# Completing a square for each off-diagonal term: one C–C σ bond and one lone pair of azetidine

Azetidine (C₃H₇N, SMILES C1CNC1, with its heavy atoms numbered from the left). Bond lengths in Å: C1–C4 1.53. We keep 4 electrons in 3 atom-centred combinations of RHF/6-31G orbitals, and freeze the other 28. They are 1 = sp(C1→C4), 2 = sp(N), 3 = sp(C4→C1). Only the repulsion integrals that round to at least 10 millihartree in size are kept, and the mean field of the others is included in h.

H = Σ h_pq E_pq + ½ Σ (pq|rs) (E_pq E_rs − δ_qr E_ps), where E_pq = a†_p↑ a_q↑ + a†_p↓ a_q↓. It is defined by these rounded integrals, in units of 5 millihartree, with h_pq = h_qp and (pq|rs) = (qp|rs) = (rs|pq). Any others are zero.
h11 = −282, h22 = −340, h33 = −305, h12 = 1, h13 = −88, h23 = 3
(11|11) = 156, (11|22) = 48, (11|33) = 95, (22|22) = 144, (22|33) = 59, (33|33) = 157
(13|13) = 3
(11|13) = 3, (33|13) = 4

Proved bounds are rounded outwards, the gaps between them come from the printed numbers, and a number after “at most” is rounded up. Means, estimates and other approximate numbers below are rounded one at a time, so a list of them can miss its exact total in the last digit, and one that shows as zero may just be small. The bounds and gains that are used to compare choices come from unrounded coefficients, so a proof with rounded ones can differ from them. Choices that are combined are tuned again together, so their gains do not simply add.

The aim is to bound the lowest energy E with two up and two down electrons from below, by using the Cauchy–Schwarz inequality to trade every term that moves electrons for terms that only count them.

## A trial state

H is small enough to diagonalize numerically, so we use the ground state and its energy to choose a short trial state, allowing up to nine configurations and 30 determinants in all. For an upper bound, mix these configurations, where |↑2↓⟩ means a†_1↑ a†_2↑ a†_2↓ a†_3↓ acting on the vacuum, and so on:
φ1 = |↑2↓⟩ − |↓2↑⟩
φ2 = |220⟩
φ3 = |022⟩
The determinant |↑2↓⟩ has the energy −282 − 2·340 − 305 + 144 + 2·48 + 95 + 2·59 = −814. By the Slater–Condon rules, the lower triangle of ⟨φi|H + 814|φj⟩ is
φ1: 6
φ2: −170, 62
φ3: −168, 3, 61
Take ψ = 50 φ1 + 42 φ2 + 42 φ3. Then ⟨ψ|H + 814|ψ⟩ = −1177044 and ⟨ψ|ψ⟩ = 8528, so E ≤ −814 − 1177044/8528 ≤ −952.02.

## The terms to pay for

Write a1 = a_1↑ and b1 = a_1↓, x1 = a1†a1 and y1 = b1†b1 for their occupations, x1′ = 1 − x1, and so on. Let D be the part of H that is diagonal in these occupations. The ground state can be taken even or odd under reversing all spins. Then a term and its mirror image have the same mean, so we add their coefficients, and we average over each determinant and its mirror image. Measured from −814, D has the values
|↑2↓⟩ 0, |022⟩ 61, |220⟩ 62, |↑↓2⟩ 92, |2↑↓⟩ 103, |202⟩ 327

The amplitude of a single hop can depend on the other occupations. Wherever the hop can act, we can rewrite it by using x + x′ = 1 and the fixed numbers of electrons: the x′ add up to 1 and the y′ add up to 1. We choose the form whose pieces will be cheapest, which usually means factors that are rarely 1 in ψ:
a2†a1: 2 becomes 2 y1′ + 2 y2′ + 2 y3′
a3†a1: −176 + 6 y1 + 8 y3 becomes −168 y1′ − 162 y2′ − 170 y3′
a3†a2: 6 becomes 6 y1′ + 6 y2′ + 6 y3′

The rest of H is then Σ t (X + X†), with these terms.

| term | X | t | 2t ⟨X⟩ in ψ |
| --- | --- | --- | --- |
| 1 | a1†b3†b1a3 | 3 | 1.76 |
| 2 | a3†b3†b1a1 | 3 | 1.24 |
| 3 | y1′a2†a1 | 2 | 0.00 |
| 4 | y2′a2†a1 | 2 | 0.00 |
| 5 | y3′a2†a1 | 2 | 0.00 |
| 6 | y1′a3†a1 | −168 | −82.74 |
| 7 | y2′a3†a1 | −162 | 0.00 |
| 8 | y3′a3†a1 | −170 | −83.72 |
| 9 | y1′a3†a2 | 6 | 0.00 |
| 10 | y2′a3†a2 | 6 | 0.00 |
| 11 | y3′a3†a2 | 6 | 0.00 |

## Choosing how to factor each term

If X = ±A†B, and α and β are positive with αβ ≥ t², then
α A†A + β B†B + t (X + X†) = (αA ± tB)†(αA ± tB)/α + (β − t²/α) B†B ≥ 0.
So the term can be traded for −α A†A − β B†B, which is diagonal. In a state where these two have the means p and q, the best ratio is α/β = q/p, and the trade costs 2|t| √(pq). We want the factoring with the smallest pq, among those with at most two fermion operators in each factor. To estimate p and q, use ψ, adding 0.001 to the probability of every determinant, without normalizing again, so that none is free.

Term 1, a1†b3†b1a3:
(b3a1)†(b1a3): ⟨x1y3⟩ ≈ 0.297 and ⟨x3y1⟩ ≈ 0.297, which costs about 1.78
−(b1†a1)†(b3†a3): ⟨x1y1′⟩ ≈ 0.295 and ⟨x3y3′⟩ ≈ 0.295, which costs about 1.77
(a3†a1)†(b3†b1): ⟨x1x3′⟩ ≈ 0.503 and ⟨y1y3′⟩ ≈ 0.503, which costs about 3.02
(b1†b3)†(a1†a3): ⟨y1′y3⟩ ≈ 0.503 and ⟨x1′x3⟩ ≈ 0.503, which costs about 3.02
−(a3†b3)†(a1†b1): ⟨x3′y3⟩ ≈ 0.295 and ⟨x1′y1⟩ ≈ 0.295, which costs about 1.77
(a3†b1†)†(a1†b3†): ⟨x3′y1′⟩ ≈ 0.294 and ⟨x1′y3′⟩ ≈ 0.294, which costs about 1.76
Take (a3†b1†)†(a1†b3†).

Term 6, y1′a3†a1:
(b1†a3)†(b1†a1): ⟨x3y1′⟩ ≈ 0.2088 and ⟨x1y1′⟩ ≈ 0.2952, which costs about 83.42
−(a1†b1†)†(a3†b1†): ⟨x1′y1′⟩ ≈ 0.2078 and ⟨x3′y1′⟩ ≈ 0.2942, which costs about 83.08
(y1′)†(a3†a1): ⟨y1′⟩ ≈ 0.503 and ⟨x1x3′⟩ ≈ 0.503, which costs about 169.01
(a1†a3)†(y1′): ⟨x1′x3⟩ ≈ 0.503 and ⟨y1′⟩ ≈ 0.503, which costs about 169.01
Take −(a1†b1†)†(a3†b1†).

Term 7, y2′a3†a1:
(b2†a3)†(b2†a1): ⟨x3y2′⟩ ≈ 0.002 and ⟨x1y2′⟩ ≈ 0.002, which costs about 0.65
−(a1†b2†)†(a3†b2†): ⟨x1′y2′⟩ ≈ 0.001 and ⟨x3′y2′⟩ ≈ 0.001, which costs about 0.32
(y2′)†(a3†a1): ⟨y2′⟩ ≈ 0.003 and ⟨x1x3′⟩ ≈ 0.503, which costs about 12.59
(a1†a3)†(y2′): ⟨x1′x3⟩ ≈ 0.503 and ⟨y2′⟩ ≈ 0.003, which costs about 12.59
Take −(a1†b2†)†(a3†b2†).

Term 8, y3′a3†a1:
(b3†a3)†(b3†a1): ⟨x3y3′⟩ ≈ 0.2952 and ⟨x1y3′⟩ ≈ 0.2088, which costs about 84.41
−(a1†b3†)†(a3†b3†): ⟨x1′y3′⟩ ≈ 0.2942 and ⟨x3′y3′⟩ ≈ 0.2078, which costs about 84.07
(y3′)†(a3†a1): ⟨y3′⟩ ≈ 0.503 and ⟨x1x3′⟩ ≈ 0.503, which costs about 171.02
(a1†a3)†(y3′): ⟨x1′x3⟩ ≈ 0.503 and ⟨y3′⟩ ≈ 0.503, which costs about 171.02
Take −(a1†b3†)†(a3†b3†).

Term 11, y3′a3†a2:
(b3†a3)†(b3†a2): ⟨x3y3′⟩ ≈ 0.295 and ⟨x2y3′⟩ ≈ 0.502, which costs about 4.62
−(a2†b3†)†(a3†b3†): ⟨x2′y3′⟩ ≈ 0.001 and ⟨x3′y3′⟩ ≈ 0.208, which costs about 0.17
(y3′)†(a3†a2): ⟨y3′⟩ ≈ 0.503 and ⟨x2x3′⟩ ≈ 0.503, which costs about 6.04
(a2†a3)†(y3′): ⟨x2′x3⟩ ≈ 0.003 and ⟨y3′⟩ ≈ 0.503, which costs about 0.47
Take −(a2†b3†)†(a3†b3†).

## Balancing the squares

Factor the other terms by the same rule. The bound will be the lowest value of what is left of D, so no determinant may be lowered too far. Each proof is tuned with a small margin for rounding and a slight preference for small α and β, which can lower its bound a little. With the ratios that suit ψ, |↑2↓⟩ would be left at about −145.3. Shifting the ratios numerically, to make the lowest value as high as possible, gives these.

| term | t | X | α A†A | β B†B | slack in ψ |
| --- | --- | --- | --- | --- | --- |
| 1 | 3 | (a3†b1†)†(a1†b3†) | 3 x3′y1′ | 3 x1′y3′ | 3.52 |
| 2 | 3 | (a1†b1†)†(a3†b3†) | 3.02 x1′y1′ | 2.99 x3′y3′ | 2.48 |
| 3 | 2 | −(a1†b1†)†(a2†b1†) | 0.06 x1′y1′ | 69 x2′y1′ | 0.01 |
| 4 | 2 | −(a1†b2†)†(a2†b2†) | 1.54 x1′y2′ | 2.6 x2′y2′ | 0.00 |
| 5 | 2 | −(a1†b3†)†(a2†b3†) | 0.05 x1′y3′ | 89 x2′y3′ | 0.01 |
| 6 | −168 | −(a1†b1†)†(a3†b1†) | 201 x1′y1′ | 140.42 x3′y1′ | 0.00 |
| 7 | −162 | −(a1†b2†)†(a3†b2†) | 150.83 x1′y2′ | 174 x3′y2′ | 0.00 |
| 8 | −170 | −(a1†b3†)†(a3†b3†) | 143.07 x1′y3′ | 202 x3′y3′ | 0.00 |
| 9 | 6 | −(a2†b1†)†(a3†b1†) | 250 x2′y1′ | 0.15 x3′y1′ | 0.04 |
| 10 | 6 | −(a2†b2†)†(a3†b2†) | 7.26 x2′y2′ | 4.96 x3′y2′ | 0.00 |
| 11 | 6 | −(a2†b3†)†(a3†b3†) | 225 x2′y3′ | 0.16 x3′y3′ | 0.03 |

What is left of D is
|↑2↓⟩ −144.845, |022⟩ −143.08, |220⟩ −143.15, |↑↓2⟩ −143.685, |2↑↓⟩ −143.48, |202⟩ 317.14
Its lowest value gives E ≥ −814 − 144.845 = −958.845. That is at most 6.83 below the upper bound. The slacks in the table account for 6.09, and determinants that are left above the lowest for 0.72. Rounding accounts for the remaining 0.02.

## Looking for better squares

No ratios can do much better with these squares, because they can't rule out a mixture of determinants with about these probabilities, each including its mirror image, in which the terms lower the energy by as much as the squares allow:
|↑2↓⟩ 0.589, |022⟩ 0.204, |220⟩ 0.207, |↑↓2⟩ 0.00033, |2↑↓⟩ 0.00029
These are rounded, and any under 0.000001 are left out, so they may not add up to exactly 1.

A new square can help only if it rules that mixture out.
- Another factoring can help only if its pq is smaller for the mixture.
- Putting 1 = a†a + aa† between A† and B, for any spin orbital, gives factors with one more fermion operator, which lower fewer determinants.
- A square of two products lets its term lower the energy, whatever its sign in ψ. If the term doesn't really lower the energy, add a third product that cancels the other two on ψ. Its cross terms change other terms' coefficients.

For each term, we scan all the other factorings, and all the ways to insert 1 just once in its present factoring, to find which cost least for the mixture. We also scan the terms' factors for a third product that cancels well. The candidates are the most promising few of each kind, judged by their costs and by the terms' signs in ψ.

With the best unrounded ratios, the squares so far give about −958.12. Here are the candidates that the scan picks, with costs from the unrounded probabilities, and each with the rise from that when all the ratios are balanced again (computed, not proved).
1. Square a3†b1† + a1†b3† + 2.4 a1†b1† for term 1. That term's full cost for the mixture is 1.77, and it contributes 1.76 in ψ. Rise: 3.50.
2. Factor some of term 4 as (b2†a2)†(b2†a1). Its cost for the mixture goes from 0.00 to 0.00. Rise: 0.00.
3. Square a1†b1† + a3†b1† − 0.16 a1†b3† for term 6. That term's full cost for the mixture is 82.30, and it contributes −82.74 in ψ. Rise: 0.00.
4. Factor some of term 7 as (b2†a3)†(b2†a1). Its cost for the mixture goes from 0.05 to 0.05. Rise: 0.00.
5. Square a1†b3† + a3†b3† + 0.19 a1†b1† for term 8. That term's full cost for the mixture is 83.88, and it contributes −83.72 in ψ. Rise: 2.43.
We add them in turn, largest rise first, and keep up to four that each gain more than 0.03 plus 6% of the gap to the upper bound, both alone and on top of those already kept. If together they close less than 15% of that gap, we keep none.
Take candidates 1 and 5, for a bound of about −952.13.

What can't be ruled out now is a mixture of determinants with about these probabilities, each including its mirror image, in which the terms lower the energy by as much as the squares allow:
|↑2↓⟩ 0.589, |022⟩ 0.203, |220⟩ 0.207, |↑↓2⟩ 0.00036, |2↑↓⟩ 0.00031
These are rounded, and any under 0.000001 are left out, so they may not add up to exactly 1.

With the best unrounded ratios, the squares so far give about −952.13. Here are the candidates that the scan picks, with costs from the unrounded probabilities, and each with the rise from that when all the ratios are balanced again (computed, not proved).
1. Square a1†b1† + a3†b3† + 1.7 a1†b3† for term 2. That term's full cost for the mixture is 1.23, and it contributes 1.24 in ψ. Rise: 0.00.
2. Factor some of term 4 as (b2†a2)†(b2†a1). Its cost for the mixture goes from 0.00 to 0.00. Rise: 0.00.
3. Square a1†b1† + a3†b1† − 0.16 a1†b3† for term 6. That term's full cost for the mixture is 82.27, and it contributes −82.74 in ψ. Rise: 0.00.
4. Factor some of term 7 as (b2†a3)†(b2†a1). Its cost for the mixture goes from 0.05 to 0.05. Rise: 0.00.
5. Square a2†b1† − a3†b1† − 1.2 a1†b1† for term 9. That term's full cost for the mixture is 0.09, and it contributes 0.00 in ψ. Rise: 0.04.
Take candidate 5, for a bound of about −952.09.

We allow only two rounds, so we stop here.

## The improved proof

With |A|² = A†A, subtract
25.6|a3†b1† + a1†b3† + 2.4 a1†b1†|², which takes 25.6 x3′y1′ + 25.6 x1′y3′ + 147.456 x1′y1′ from D
144.7|a1†b3† + a3†b3† + 0.19 a1†b1†|², which takes 144.7 x1′y3′ + 144.7 x3′y3′ + 5.22367 x1′y1′ from D
6|a2†b1† − a3†b1† − 1.2 a1†b1†|², which takes 6 x2′y1′ + 6 x3′y1′ + 8.64 x1′y1′ from D
That leaves t = −22.6 for term 1, t = −24.493 for term 2, t = −5.2 for term 3, t = −10.427 for term 6, t = −25.3 for term 8 and t = 0 for term 9.

| term | t | X | α A†A | β B†B | slack in ψ |
| --- | --- | --- | --- | --- | --- |
| 1 | −22.6 | (a3†b1†)†(a1†b3†) | 22.6 x3′y1′ | 22.6 x1′y3′ | 0.00 |
| 2 | −24.493 | (a1†b1†)†(a3†b3†) | 24.7 x1′y1′ | 24.29 x3′y3′ | 0.00 |
| 3 | −5.2 | −(a1†b1†)†(a2†b1†) | 0.12 x1′y1′ | 231 x2′y1′ | 0.02 |
| 4 | 2 | −(a1†b2†)†(a2†b2†) | 2 x1′y2′ | 2 x2′y2′ | 0.00 |
| 5 | 2 | −(a1†b3†)†(a2†b3†) | 0.05 x1′y3′ | 96 x2′y3′ | 0.01 |
| 6 | −10.427 | −(a1†b1†)†(a3†b1†) | 12.8 x1′y1′ | 8.5 x3′y1′ | 0.00 |
| 7 | −162 | −(a1†b2†)†(a3†b2†) | 184 x1′y2′ | 142.64 x3′y2′ | 0.00 |
| 8 | −25.3 | −(a1†b3†)†(a3†b3†) | 20.79 x1′y3′ | 30.8 x3′y3′ | 0.01 |
| 10 | 6 | −(a2†b2†)†(a3†b2†) | 6.82 x2′y2′ | 5.28 x3′y2′ | 0.00 |
| 11 | 6 | −(a2†b3†)†(a3†b3†) | 237 x2′y3′ | 0.16 x3′y3′ | 0.03 |

What is left of D is
|↑2↓⟩ −138.22, |022⟩ −137.93967, |220⟩ −137.95, |↑↓2⟩ −119.5, |2↑↓⟩ −137.46, |202⟩ 318.18
Its lowest value gives E ≥ −814 − 138.22 = −952.22. That is at most 0.20 below the upper bound. The slacks in the table account for 0.07, the squares of three products for 0.00, and determinants that are left above the lowest for 0.11. Rounding accounts for the remaining 0.02.

## Result

So −952.22 ≤ E ≤ −952.02 is proved for this Hamiltonian. The window is 0.20 wide (about 1.0 millihartree), against the 138.02 by which the upper bound lies below the lowest determinant. Diagonalizing in floating point gives E ≈ −952.05, which isn't part of the proof.

# The same method for one C–C σ bond and one lone pair of azetidine with its C1–C4 bond stretched to 1.70 Å

Azetidine (C₃H₇N, SMILES C1CNC1, with its heavy atoms numbered from the left), with its C1–C4 bond stretched from 1.53 to 1.70 Å. We keep 4 electrons in 3 atom-centred combinations of RHF/6-31G orbitals, and freeze the other 28. They are 1 = sp(C1→C4), 2 = sp(N), 3 = sp(C4→C1). Only the repulsion integrals that round to at least 10 millihartree in size are kept, and the mean field of the others is included in h.

H = Σ h_pq E_pq + ½ Σ (pq|rs) (E_pq E_rs − δ_qr E_ps), where E_pq = a†_p↑ a_q↑ + a†_p↓ a_q↓. It is defined by these rounded integrals, in units of 5 millihartree, with h_pq = h_qp and (pq|rs) = (qp|rs) = (rs|pq). Any others are zero.
h11 = −265, h22 = −338, h33 = −292, h13 = −64, h23 = 2
(11|11) = 147, (11|22) = 47, (11|33) = 85, (22|22) = 143, (22|33) = 59, (33|33) = 148
(13|13) = 2
(33|13) = 2

The aim is to bound the lowest energy E with two up and two down electrons from below, by using the Cauchy–Schwarz inequality to trade every term that moves electrons for terms that only count them.

## A trial state

H is small enough to diagonalize numerically, so we use the ground state and its energy to choose a short trial state, allowing up to nine configurations and 30 determinants in all. For an upper bound, mix these configurations, where |↑2↓⟩ means a†_1↑ a†_2↑ a†_2↓ a†_3↓ acting on the vacuum, and so on:
φ1 = |↑2↓⟩ − |↓2↑⟩
φ2 = |220⟩
φ3 = |022⟩
The determinant |↑2↓⟩ has the energy −265 − 2·338 − 292 + 143 + 2·47 + 85 + 2·59 = −793. By the Slater–Condon rules, the lower triangle of ⟨φi|H + 793|φj⟩ is
φ1: 4
φ2: −128, 65
φ3: −124, 2, 60
Take ψ = 50 φ1 + 39 φ2 + 39 φ3. Then ⟨ψ|H + 793|ψ⟩ = −776591 and ⟨ψ|ψ⟩ = 8042, so E ≤ −793 − 776591/8042 ≤ −889.56.

## The terms to pay for

The ground state can be taken even or odd under reversing all spins. Then a term and its mirror image have the same mean, so we add their coefficients, and we average over each determinant and its mirror image. Measured from −793, D has the values
|↑2↓⟩ 0, |022⟩ 60, |220⟩ 65, |↑↓2⟩ 87, |2↑↓⟩ 101, |202⟩ 310

The amplitude of a single hop can depend on the other occupations. Wherever the hop can act, we can rewrite it by using x + x′ = 1 and the fixed numbers of electrons: the x′ add up to 1 and the y′ add up to 1. We choose the form whose pieces will be cheapest, which usually means factors that are rarely 1 in ψ:
a3†a1: −128 + 4 y3 becomes −124 y1′ − 124 y2′ − 128 y3′
a3†a2: 4 becomes 4 y1′ + 4 y2′ + 4 y3′

The rest of H is then Σ t (X + X†), with these terms.

| term | X | t | 2t ⟨X⟩ in ψ |
| --- | --- | --- | --- |
| 1 | a1†b3†b1a3 | 2 | 1.24 |
| 2 | a3†b3†b1a1 | 2 | 0.76 |
| 3 | y1′a3†a1 | −124 | −60.13 |
| 4 | y2′a3†a1 | −124 | 0.00 |
| 5 | y3′a3†a1 | −128 | −62.07 |
| 6 | y1′a3†a2 | 4 | 0.00 |
| 7 | y2′a3†a2 | 4 | 0.00 |
| 8 | y3′a3†a2 | 4 | 0.00 |

## Choosing how to factor each term

Term 1, a1†b3†b1a3:
(b3a1)†(b1a3): ⟨x1y3⟩ ≈ 0.315 and ⟨x3y1⟩ ≈ 0.315, which costs about 1.26
−(b1†a1)†(b3†a3): ⟨x1y1′⟩ ≈ 0.313 and ⟨x3y3′⟩ ≈ 0.313, which costs about 1.25
(a3†a1)†(b3†b1): ⟨x1x3′⟩ ≈ 0.503 and ⟨y1y3′⟩ ≈ 0.503, which costs about 2.01
(b1†b3)†(a1†a3): ⟨y1′y3⟩ ≈ 0.503 and ⟨x1′x3⟩ ≈ 0.503, which costs about 2.01
−(a3†b3)†(a1†b1): ⟨x3′y3⟩ ≈ 0.313 and ⟨x1′y1⟩ ≈ 0.313, which costs about 1.25
(a3†b1†)†(a1†b3†): ⟨x3′y1′⟩ ≈ 0.312 and ⟨x1′y3′⟩ ≈ 0.312, which costs about 1.25
Take (a3†b1†)†(a1†b3†).

Term 3, y1′a3†a1:
(b1†a3)†(b1†a1): ⟨x3y1′⟩ ≈ 0.19113 and ⟨x1y1′⟩ ≈ 0.31287, which costs about 60.65
−(a1†b1†)†(a3†b1†): ⟨x1′y1′⟩ ≈ 0.1901 and ⟨x3′y1′⟩ ≈ 0.3119, which costs about 60.39
(y1′)†(a3†a1): ⟨y1′⟩ ≈ 0.503 and ⟨x1x3′⟩ ≈ 0.503, which costs about 124.74
(a1†a3)†(y1′): ⟨x1′x3⟩ ≈ 0.503 and ⟨y1′⟩ ≈ 0.503, which costs about 124.74
Take −(a1†b1†)†(a3†b1†).

Term 4, y2′a3†a1:
(b2†a3)†(b2†a1): ⟨x3y2′⟩ ≈ 0.002 and ⟨x1y2′⟩ ≈ 0.002, which costs about 0.50
−(a1†b2†)†(a3†b2†): ⟨x1′y2′⟩ ≈ 0.001 and ⟨x3′y2′⟩ ≈ 0.001, which costs about 0.25
(y2′)†(a3†a1): ⟨y2′⟩ ≈ 0.003 and ⟨x1x3′⟩ ≈ 0.503, which costs about 9.63
(a1†a3)†(y2′): ⟨x1′x3⟩ ≈ 0.503 and ⟨y2′⟩ ≈ 0.003, which costs about 9.63
Take −(a1†b2†)†(a3†b2†).

Term 5, y3′a3†a1:
(b3†a3)†(b3†a1): ⟨x3y3′⟩ ≈ 0.3129 and ⟨x1y3′⟩ ≈ 0.1911, which costs about 62.60
−(a1†b3†)†(a3†b3†): ⟨x1′y3′⟩ ≈ 0.3119 and ⟨x3′y3′⟩ ≈ 0.1901, which costs about 62.34
(y3′)†(a3†a1): ⟨y3′⟩ ≈ 0.503 and ⟨x1x3′⟩ ≈ 0.503, which costs about 128.77
(a1†a3)†(y3′): ⟨x1′x3⟩ ≈ 0.503 and ⟨y3′⟩ ≈ 0.503, which costs about 128.77
Take −(a1†b3†)†(a3†b3†).

Term 8, y3′a3†a2:
(b3†a3)†(b3†a2): ⟨x3y3′⟩ ≈ 0.313 and ⟨x2y3′⟩ ≈ 0.502, which costs about 3.17
−(a2†b3†)†(a3†b3†): ⟨x2′y3′⟩ ≈ 0.001 and ⟨x3′y3′⟩ ≈ 0.190, which costs about 0.11
(y3′)†(a3†a2): ⟨y3′⟩ ≈ 0.503 and ⟨x2x3′⟩ ≈ 0.503, which costs about 4.02
(a2†a3)†(y3′): ⟨x2′x3⟩ ≈ 0.003 and ⟨y3′⟩ ≈ 0.503, which costs about 0.31
Take −(a2†b3†)†(a3†b3†).

## Balancing the squares

Factor the other terms by the same rule. With the ratios that suit ψ, |220⟩ would be left at about −101.2. Shifting the ratios numerically, to make the lowest value as high as possible, gives these.

| term | t | X | α A†A | β B†B | slack in ψ |
| --- | --- | --- | --- | --- | --- |
| 1 | 2 | (a3†b1†)†(a1†b3†) | 2 x3′y1′ | 2 x1′y3′ | 2.49 |
| 2 | 2 | (a1†b1†)†(a3†b3†) | 2 x1′y1′ | 2 x3′y3′ | 1.51 |
| 3 | −124 | −(a1†b1†)†(a3†b1†) | 158 x1′y1′ | 97.32 x3′y1′ | 0.00 |
| 4 | −124 | −(a1†b2†)†(a3†b2†) | 124 x1′y2′ | 124 x3′y2′ | 0.00 |
| 5 | −128 | −(a1†b3†)†(a3†b3†) | 100.52 x1′y3′ | 163 x3′y3′ | 0.00 |
| 6 | 4 | −(a2†b1†)†(a3†b1†) | 222 x2′y1′ | 0.08 x3′y1′ | 0.02 |
| 7 | 4 | −(a2†b2†)†(a3†b2†) | 4 x2′y2′ | 4 x3′y2′ | 0.00 |
| 8 | 4 | −(a2†b3†)†(a3†b3†) | 174 x2′y3′ | 0.1 x3′y3′ | 0.02 |

What is left of D is
|↑2↓⟩ −100.96, |022⟩ −100, |220⟩ −100.1, |↑↓2⟩ −86, |2↑↓⟩ −50, |202⟩ 306
Its lowest value gives E ≥ −793 − 100.96 = −893.96. That is at most 4.40 below the upper bound. The slacks in the table account for 4.04, and determinants that are left above the lowest for 0.34. Rounding accounts for the remaining 0.02.

## Looking for better squares

No ratios can do much better with these squares, because they can't rule out a mixture of determinants with about these probabilities, each including its mirror image, in which the terms lower the energy by as much as the squares allow:
|↑2↓⟩ 0.620, |022⟩ 0.190, |220⟩ 0.190, |↑↓2⟩ 0.00013, |2↑↓⟩ 0.000094
These are rounded, and any under 0.000001 are left out, so they may not add up to exactly 1.

With the best unrounded ratios, the squares so far give about −893.60. Here are the candidates that the scan picks, with costs from the unrounded probabilities, and each with the rise from that when all the ratios are balanced again (computed, not proved).
1. Factor some of term 1 as −(b1†a1)†(b3†a3). Its cost for the mixture goes from 1.24 to 1.24. Rise: 0.00.
2. Square a3†b1† + a1†b3† + 2.6 a1†b1† for term 1. That term's full cost for the mixture is 1.24, and it contributes 1.24 in ψ. Rise: 2.47.
3. Square a1†b1† + a3†b1† − 0.22 a1†b3† for term 3. That term's full cost for the mixture is 60.13, and it contributes −60.13 in ψ. Rise: 0.00.
4. Factor some of term 4 as (b2†a3)†(b2†a1). Its cost for the mixture goes from 0.01 to 0.01. Rise: 0.00.
5. Square a1†b3† + a3†b3† + 0.28 a1†b1† for term 5. That term's full cost for the mixture is 62.14, and it contributes −62.07 in ψ. Rise: 1.51.
Take candidates 2 and 5, for a bound of about −889.60.

We scan again, and try four candidates, but none raises the bound by as much as 0.01 (computed, not proved).

## The improved proof

With |A|² = A†A, subtract
3.1|a3†b1† + a1†b3† + 2.6 a1†b1†|², which takes 3.1 x3′y1′ + 3.1 x1′y3′ + 20.956 x1′y1′ from D
128|a1†b3† + a3†b3† + 0.28 a1†b1†|², which takes 128 x1′y3′ + 128 x3′y3′ + 10.0352 x1′y1′ from D
That leaves t = −1.1 for term 1, t = −33.84 for term 2, t = −72.04 for term 3 and t = 0 for term 5.

| term | t | X | α A†A | β B†B | slack in ψ |
| --- | --- | --- | --- | --- | --- |
| 1 | −1.1 | (a3†b1†)†(a1†b3†) | 1.1 x3′y1′ | 1.1 x1′y3′ | 0.00 |
| 2 | −33.84 | (a1†b1†)†(a3†b3†) | 34.2 x1′y1′ | 33.49 x3′y3′ | 0.00 |
| 3 | −72.04 | −(a1†b1†)†(a3†b1†) | 91.2 x1′y1′ | 56.91 x3′y1′ | 0.00 |
| 4 | −124 | −(a1†b2†)†(a3†b2†) | 124 x1′y2′ | 124 x3′y2′ | 0.00 |
| 6 | 4 | −(a2†b1†)†(a3†b1†) | 221 x2′y1′ | 0.08 x3′y1′ | 0.02 |
| 7 | 4 | −(a2†b2†)†(a3†b2†) | 4.01 x2′y2′ | 4 x3′y2′ | 0.00 |
| 8 | 4 | −(a2†b3†)†(a3†b3†) | 177 x2′y3′ | 0.1 x3′y3′ | 0.02 |

What is left of D is
|↑2↓⟩ −96.695, |022⟩ −96.3912, |220⟩ −96.59, |↑↓2⟩ −85.5, |2↑↓⟩ −51.5, |202⟩ 305.99
Its lowest value gives E ≥ −793 − 96.695 = −889.695. That is at most 0.14 below the upper bound. The slacks in the table account for 0.04, the squares of three products for 0.00, and determinants that are left above the lowest for 0.08. Rounding accounts for the remaining 0.02.

## Result

So, rounding outwards, −889.70 ≤ E ≤ −889.56 is proved for this Hamiltonian. The window is 0.14 wide (about 0.70 millihartree), against the 96.56 by which the upper bound lies below the lowest determinant. Diagonalizing in floating point gives E ≈ −889.60, which isn't part of the proof.

# The same method for one C–C σ bond and one lone pair of azetidine with its C1–C4 bond stretched to 2.30 Å

Azetidine (C₃H₇N, SMILES C1CNC1, with its heavy atoms numbered from the left), with its C1–C4 bond stretched from 1.53 to 2.30 Å. We keep 4 electrons in 3 atom-centred combinations of RHF/6-31G orbitals, and freeze the other 28. They are 1 = p(C1→C4), 2 = sp(N), 3 = p(C4→C1). Only the repulsion integrals that round to at least 10 millihartree in size are kept, and the mean field of the others is included in h.

H = Σ h_pq E_pq + ½ Σ (pq|rs) (E_pq E_rs − δ_qr E_ps), where E_pq = a†_p↑ a_q↑ + a†_p↓ a_q↓. It is defined by these rounded integrals, in units of 5 millihartree, with h_pq = h_qp and (pq|rs) = (qp|rs) = (rs|pq). Any others are zero.
h11 = −223, h22 = −336, h33 = −254, h12 = −1, h13 = −22, h23 = −8
(11|11) = 121, (11|22) = 45, (11|33) = 58, (22|22) = 142, (22|33) = 60, (33|33) = 123
(13|13) = 2
(11|13) = −2, (33|13) = −2

The aim is to bound the lowest energy E with two up and two down electrons from below, by using the Cauchy–Schwarz inequality to trade every term that moves electrons for terms that only count them.

## A trial state

H is small enough to diagonalize numerically, so we use the ground state and its energy to choose a short trial state, allowing up to nine configurations and 30 determinants in all. For an upper bound, mix these configurations, where |↑2↓⟩ means a†_1↑ a†_2↑ a†_2↓ a†_3↓ acting on the vacuum, and so on:
φ1 = |↑2↓⟩ − |↓2↑⟩
φ2 = |220⟩
φ3 = |022⟩
φ4 = |↑↓2⟩ − |↓↑2⟩
φ5 = |2↑↓⟩ − |2↓↑⟩
The determinant |↑2↓⟩ has the energy −223 − 2·336 − 254 + 142 + 2·45 + 58 + 2·60 = −739. By the Slater–Condon rules, the lower triangle of ⟨φi|H + 739|φj⟩ is
φ1: 4
φ2: −48, 64
φ3: −48, 2, 64
φ4: 16, 0, −2, 148
φ5: 2, −16, 0, 52, 176
Take ψ = 100 φ1 + 54 φ2 + 53 φ3 − 9 φ4 + 5 φ5. Then ⟨ψ|H + 739|ψ⟩ = −631176 and ⟨ψ|ψ⟩ = 25937, so E ≤ −739 − 631176/25937 ≤ −763.33.

## The terms to pay for

The ground state can be taken even or odd under reversing all spins. Then a term and its mirror image have the same mean, so we add their coefficients, and we average over each determinant and its mirror image. Measured from −739, D has the values
|↑2↓⟩ 0, |220⟩ 64, |022⟩ 64, |↑↓2⟩ 74, |2↑↓⟩ 88, |202⟩ 257

The amplitude of a single hop can depend on the other occupations. Wherever the hop can act, we can rewrite it by using x + x′ = 1 and the fixed numbers of electrons: the x′ add up to 1 and the y′ add up to 1. We choose the form whose pieces will be cheapest, which usually means factors that are rarely 1 in ψ:
a2†a1: −2 becomes −2 y1′ − 2 y2′ − 2 y3′
a3†a1: −44 − 4 y1 − 4 y3 becomes −48 y1′ − 52 y2′ − 48 y3′
a3†a2: −16 becomes −16 y1′ − 16 y2′ − 16 y3′

The rest of H is then Σ t (X + X†), with these terms.

| term | X | t | 2t ⟨X⟩ in ψ |
| --- | --- | --- | --- |
| 1 | a1†b3†b1a3 | 2 | 1.54 |
| 2 | a3†b3†b1a1 | 2 | 0.44 |
| 3 | y1′a2†a1 | −2 | 0.07 |
| 4 | y2′a2†a1 | −2 | 0.00 |
| 5 | y3′a2†a1 | −2 | 0.08 |
| 6 | y1′a3†a1 | −48 | −19.62 |
| 7 | y2′a3†a1 | −52 | −0.18 |
| 8 | y3′a3†a1 | −48 | −19.99 |
| 9 | y1′a3†a2 | −16 | −1.11 |
| 10 | y2′a3†a2 | −16 | 0.00 |
| 11 | y3′a3†a2 | −16 | −0.33 |

## Choosing how to factor each term

Term 1, a1†b3†b1a3:
(b3a1)†(b1a3): ⟨x1y3⟩ ≈ 0.3936 and ⟨x3y1⟩ ≈ 0.3936, which costs about 1.57
−(b1†a1)†(b3†a3): ⟨x1y1′⟩ ≈ 0.391 and ⟨x3y3′⟩ ≈ 0.389, which costs about 1.56
(a3†a1)†(b3†b1): ⟨x1x3′⟩ ≈ 0.502 and ⟨y1y3′⟩ ≈ 0.502, which costs about 2.01
(b1†b3)†(a1†a3): ⟨y1′y3⟩ ≈ 0.500 and ⟨x1′x3⟩ ≈ 0.500, which costs about 2.00
−(a3†b3)†(a1†b1): ⟨x3′y3⟩ ≈ 0.389 and ⟨x1′y1⟩ ≈ 0.391, which costs about 1.56
(a3†b1†)†(a1†b3†): ⟨x3′y1′⟩ ≈ 0.387 and ⟨x1′y3′⟩ ≈ 0.387, which costs about 1.55
Take (a3†b1†)†(a1†b3†).

Term 6, y1′a3†a1:
(b1†a3)†(b1†a1): ⟨x3y1′⟩ ≈ 0.1134 and ⟨x1y1′⟩ ≈ 0.3907, which costs about 20.21
−(a1†b1†)†(a3†b1†): ⟨x1′y1′⟩ ≈ 0.1093 and ⟨x3′y1′⟩ ≈ 0.3865, which costs about 19.73
(y1′)†(a3†a1): ⟨y1′⟩ ≈ 0.5000 and ⟨x1x3′⟩ ≈ 0.5019, which costs about 48.09
(a1†a3)†(y1′): ⟨x1′x3⟩ ≈ 0.500 and ⟨y1′⟩ ≈ 0.500, which costs about 48.00
Take −(a1†b1†)†(a3†b1†).

Term 8, y3′a3†a1:
(b3†a3)†(b3†a1): ⟨x3y3′⟩ ≈ 0.3885 and ⟨x1y3′⟩ ≈ 0.1154, which costs about 20.33
−(a1†b3†)†(a3†b3†): ⟨x1′y3′⟩ ≈ 0.3865 and ⟨x3′y3′⟩ ≈ 0.1134, which costs about 20.10
(y3′)†(a3†a1): ⟨y3′⟩ ≈ 0.502 and ⟨x1x3′⟩ ≈ 0.502, which costs about 48.19
(a1†a3)†(y3′): ⟨x1′x3⟩ ≈ 0.5000 and ⟨y3′⟩ ≈ 0.5019, which costs about 48.09
Take −(a1†b3†)†(a3†b3†).

Term 9, y1′a3†a2:
(b1†a3)†(b1†a2): ⟨x3y1′⟩ ≈ 0.1134 and ⟨x2y1′⟩ ≈ 0.4959, which costs about 7.59
−(a2†b1†)†(a3†b1†): ⟨x2′y1′⟩ ≈ 0.00412 and ⟨x3′y1′⟩ ≈ 0.38655, which costs about 1.28
(y1′)†(a3†a2): ⟨y1′⟩ ≈ 0.500 and ⟨x2x3′⟩ ≈ 0.502, which costs about 16.03
(a2†a3)†(y1′): ⟨x2′x3⟩ ≈ 0.007087 and ⟨y1′⟩ ≈ 0.499973, which costs about 1.90
Take −(a2†b1†)†(a3†b1†).

Term 11, y3′a3†a2:
(b3†a3)†(b3†a2): ⟨x3y3′⟩ ≈ 0.3885 and ⟨x2y3′⟩ ≈ 0.5000, which costs about 14.10
−(a2†b3†)†(a3†b3†): ⟨x2′y3′⟩ ≈ 0.002 and ⟨x3′y3′⟩ ≈ 0.113, which costs about 0.48
(y3′)†(a3†a2): ⟨y3′⟩ ≈ 0.502 and ⟨x2x3′⟩ ≈ 0.502, which costs about 16.06
(a2†a3)†(y3′): ⟨x2′x3⟩ ≈ 0.0071 and ⟨y3′⟩ ≈ 0.5019, which costs about 1.91
Take −(a2†b3†)†(a3†b3†).

## Balancing the squares

Factor the other terms by the same rule. With the ratios that suit ψ, |2↑↓⟩ would be left at about −30.2. Shifting the ratios numerically, to make the lowest value as high as possible, gives these.

| term | t | X | α A†A | β B†B | slack in ψ |
| --- | --- | --- | --- | --- | --- |
| 1 | 2 | (a3†b1†)†(a1†b3†) | 2 x3′y1′ | 2 x1′y3′ | 3.08 |
| 2 | 2 | (a1†b1†)†(a3†b3†) | 2.03 x1′y1′ | 1.98 x3′y3′ | 0.88 |
| 3 | −2 | −(a1†b1†)†(a2†b1†) | 0.4 x1′y1′ | 10 x2′y1′ | 0.15 |
| 4 | −2 | −(a1†b2†)†(a2†b2†) | 0.34 x1′y2′ | 12 x2′y2′ | 0.00 |
| 5 | −2 | −(a1†b3†)†(a2†b3†) | 0.15 x1′y3′ | 28 x2′y3′ | 0.16 |
| 6 | −48 | −(a1†b1†)†(a3†b1†) | 90 x1′y1′ | 25.6 x3′y1′ | 0.00 |
| 7 | −52 | −(a1†b2†)†(a3†b2†) | 35.82 x1′y2′ | 75.5 x3′y2′ | 0.00 |
| 8 | −48 | −(a1†b3†)†(a3†b3†) | 26.07 x1′y3′ | 88.4 x3′y3′ | 0.00 |
| 9 | −16 | −(a2†b1†)†(a3†b1†) | 158 x2′y1′ | 1.63 x3′y1′ | 0.01 |
| 10 | −16 | −(a2†b2†)†(a3†b2†) | 68.9 x2′y2′ | 3.72 x3′y2′ | 0.00 |
| 11 | −16 | −(a2†b3†)†(a3†b3†) | 124 x2′y3′ | 2.07 x3′y3′ | 0.02 |

What is left of D is
|↑2↓⟩ −28.725, |220⟩ −28.45, |022⟩ −28.43, |↑↓2⟩ −28.08, |2↑↓⟩ −27.61, |202⟩ 176.1
Its lowest value gives E ≥ −739 − 28.725 = −767.725. That is at most 4.40 below the upper bound. The slacks in the table account for 4.30, and determinants that are left above the lowest for 0.07. Rounding accounts for the remaining 0.03.

## Looking for better squares

No ratios can do much better with these squares, because they can't rule out a mixture of determinants with about these probabilities, each including its mirror image, in which the terms lower the energy by as much as the squares allow:
|↑2↓⟩ 0.768, |220⟩ 0.113, |022⟩ 0.109, |↑↓2⟩ 0.0078, |2↑↓⟩ 0.0036, |202⟩ 0.0000079
These are rounded, and any under 0.000001 are left out, so they may not add up to exactly 1.

With the best unrounded ratios, the squares so far give about −767.64. Here are the candidates that the scan picks, with costs from the unrounded probabilities, and each with the rise from that when all the ratios are balanced again (computed, not proved).
1. Factor some of term 1 as −(b1†a1)†(b3†a3). Its cost for the mixture goes from 1.54 to 1.55. Rise: 0.00.
2. Square a1†b1† + a3†b3† + 1.1 a1†b3† for term 2. That term's full cost for the mixture is 0.44, and it contributes 0.44 in ψ. Rise: 0.86.
3. Square a1†b1† + a3†b1† − 0.47 a1†b3† for term 6. That term's full cost for the mixture is 19.60, and it contributes −19.62 in ψ. Rise: 0.00.
4. Factor some of term 7 as (b2†a3)†(b2†a1). Its cost for the mixture goes from 0.27 to 0.28. Rise: 0.00.
5. Square a1†b3† + a3†b3† + 0.87 a1†b1† for term 8. That term's full cost for the mixture is 19.95, and it contributes −19.99 in ψ. Rise: 0.86.
Take candidate 5, for a bound of about −766.78.

We scan again, and try five candidates, but none adds enough to keep. The best would raise the bound by about 0.15 (computed, not proved).

## The improved proof

With |A|² = A†A, subtract
2.3|a1†b3† + a3†b3† + 0.87 a1†b1†|², which takes 2.3 x1′y3′ + 2.3 x3′y3′ + 1.74087 x1′y1′ from D
That leaves t = −0.001 for term 2, t = −45.999 for term 6 and t = −45.7 for term 8.

| term | t | X | α A†A | β B†B | slack in ψ |
| --- | --- | --- | --- | --- | --- |
| 1 | 2 | (a3†b1†)†(a1†b3†) | 2 x3′y1′ | 2 x1′y3′ | 3.08 |
| 2 | −0.001 | (a1†b1†)†(a3†b3†) | 0.001 x1′y1′ | 0.01 x3′y3′ | 0.00 |
| 3 | −2 | −(a1†b1†)†(a2†b1†) | 0.4 x1′y1′ | 10 x2′y1′ | 0.15 |
| 4 | −2 | −(a1†b2†)†(a2†b2†) | 0.34 x1′y2′ | 12 x2′y2′ | 0.00 |
| 5 | −2 | −(a1†b3†)†(a2†b3†) | 0.14 x1′y3′ | 29 x2′y3′ | 0.16 |
| 6 | −45.999 | −(a1†b1†)†(a3†b1†) | 89.4 x1′y1′ | 23.67 x3′y1′ | 0.01 |
| 7 | −52 | −(a1†b2†)†(a3†b2†) | 35.31 x1′y2′ | 76.6 x3′y2′ | 0.00 |
| 8 | −45.7 | −(a1†b3†)†(a3†b3†) | 23.96 x1′y3′ | 87.2 x3′y3′ | 0.01 |
| 9 | −16 | −(a2†b1†)†(a3†b1†) | 157 x2′y1′ | 1.64 x3′y1′ | 0.01 |
| 10 | −16 | −(a2†b2†)†(a3†b2†) | 68.7 x2′y2′ | 3.73 x3′y2′ | 0.00 |
| 11 | −16 | −(a2†b3†)†(a3†b3†) | 121 x2′y3′ | 2.12 x3′y3′ | 0.02 |

What is left of D is
|↑2↓⟩ −27.855, |220⟩ −27.63, |022⟩ −27.54187, |↑↓2⟩ −27.325, |2↑↓⟩ −27.165, |202⟩ 176.3
Its lowest value gives E ≥ −739 − 27.855 = −766.855. That is at most 3.53 below the upper bound. The slacks in the table account for 3.44, the squares of three products for 0.00, and determinants that are left above the lowest for 0.06. Rounding accounts for the remaining 0.03.

## Result

So, rounding outwards, −766.86 ≤ E ≤ −763.33 is proved for this Hamiltonian. The window is 3.53 wide (about 18 millihartree), against the 24.33 by which the upper bound lies below the lowest determinant. Diagonalizing in floating point gives E ≈ −763.34, which isn't part of the proof.